A ring of 17 squares around 2/5 of a flux quantum

· A B C D E
· F G ○ H ·
I J K L M ·
N O P Q · ·

A flux f = 2/5 threads the hole ○, and the lettered unit squares are field-free, with Neumann walls. Bound the lowest eigenvalue λ₁ of the continuum magnetic Laplacian.

Bounds, including those on the difference between two levels, are rounded outwards (lower ones down, upper ones up). Gaps and that difference come from the printed bounds.

For an upper bound, let ψ have constant modulus, and let its phase change only across the strips from the hole to the outside: C and H of length 1; FG and LQ of length 2. They add like resistors, to Σ1/length = 3, so λ₁ ≤ (4π/5)²/(17×3) ≤ 0.124.

From below, split ψ into its means on the squares and a remainder, which costs at least π². That gives 1/λ₁ ≤ 1/a + 1/π², where a is the lowest level of the squares' graph Laplacian, with the phase 4π/5 on KL and PQ. Less 0.0434, that matrix has these Gaussian pivots:

square | neighbours | diagonal | pivot
A | B F | 1.9566 | 1.957
B | A C G | 2.9566 | 2.446
C | B D | 1.9566 | 1.548
D | C E H | 2.9566 | 2.310
E | D | 0.9566 | 0.524
F | A G J | 2.9566 | 2.296
G | B F K | 2.9566 | 1.657
H | D M | 1.9566 | 1.118
I | J N | 1.9566 | 1.957
J | F I K O | 3.9566 | 2.802
K | G J L P | 3.9566 | 2.670
L | K M Q | 2.9566 | 2.582
M | H L | 1.9566 | 0.699
N | I O | 1.9566 | 1.325
O | J N P | 2.9566 | 1.342
P | K O Q | 2.9566 | 1.222
Q | L P | 1.9566 | 0.0012

All 17 are positive, so a > 0.0434 and λ₁ ≥ 0.0432. On Crouzeix–Raviart triangles of diameter h:

h | edges | Liu's bound | linear Ritz | gap/Ritz | time
1 | 114 | 0.0491 | 0.0640 | 23% | 10 ms
1/2 | 432 | 0.0526 | 0.0587 | 10% | 20 ms
1/4 | 1680 | 0.0542 | 0.0567 | 4.4% | 40 ms
1/8 | 6624 | 0.05497 | 0.05592 | 1.7% | 0.2 s

Given Liu's bound on a higher level, Lehmann–Goerisch with quartic elements encloses two.

f | graph bound | given | λ₁ | λ₂ | strips' bound
1/10 | 0.00329 | λ₃ ≥ 0.597 | 0.004224 to 0.004226 | 0.2766 to 0.2767 | π²/1275 ≤ 0.00775
1/5 | 0.0127 | λ₃ ≥ 0.61 | 0.01645 to 0.01646 | 0.2514 to 0.2515 | 4π²/1275 ≤ 0.0310
3/10 | 0.0273 | λ₃ ≥ 0.625 | 0.03502 to 0.03503 | 0.2185 to 0.2186 | 3π²/425 ≤ 0.0697
2/5 | 0.0432 | λ₃ ≥ 0.636 | 0.05543 to 0.05544 | 0.1875 to 0.1876 | 16π²/1275 ≤ 0.124
9/20 | 0.0491 | λ₃ ≥ 0.639 | 0.06302 to 0.06303 | 0.1771 to 0.1772 | 27π²/1700 ≤ 0.157
1/2 | 0.0514 | λ₃ ≥ 0.64 | 0.06595 to 0.06597 | 0.1732 to 0.1733 | π²/51 ≤ 0.194

At f = 1/2 they avoid crossing by 0.107 to 0.108, and the lower quartic state has these probabilities, in percent and uncertified:

   ·  6.7  4.8  1.6  0.1 <0.1
   ·  7.9  6.5    ○  0.5    ·
10.6  9.3  7.7  5.3  2.6    ·
11.0 10.0  8.5  6.9    ·    ·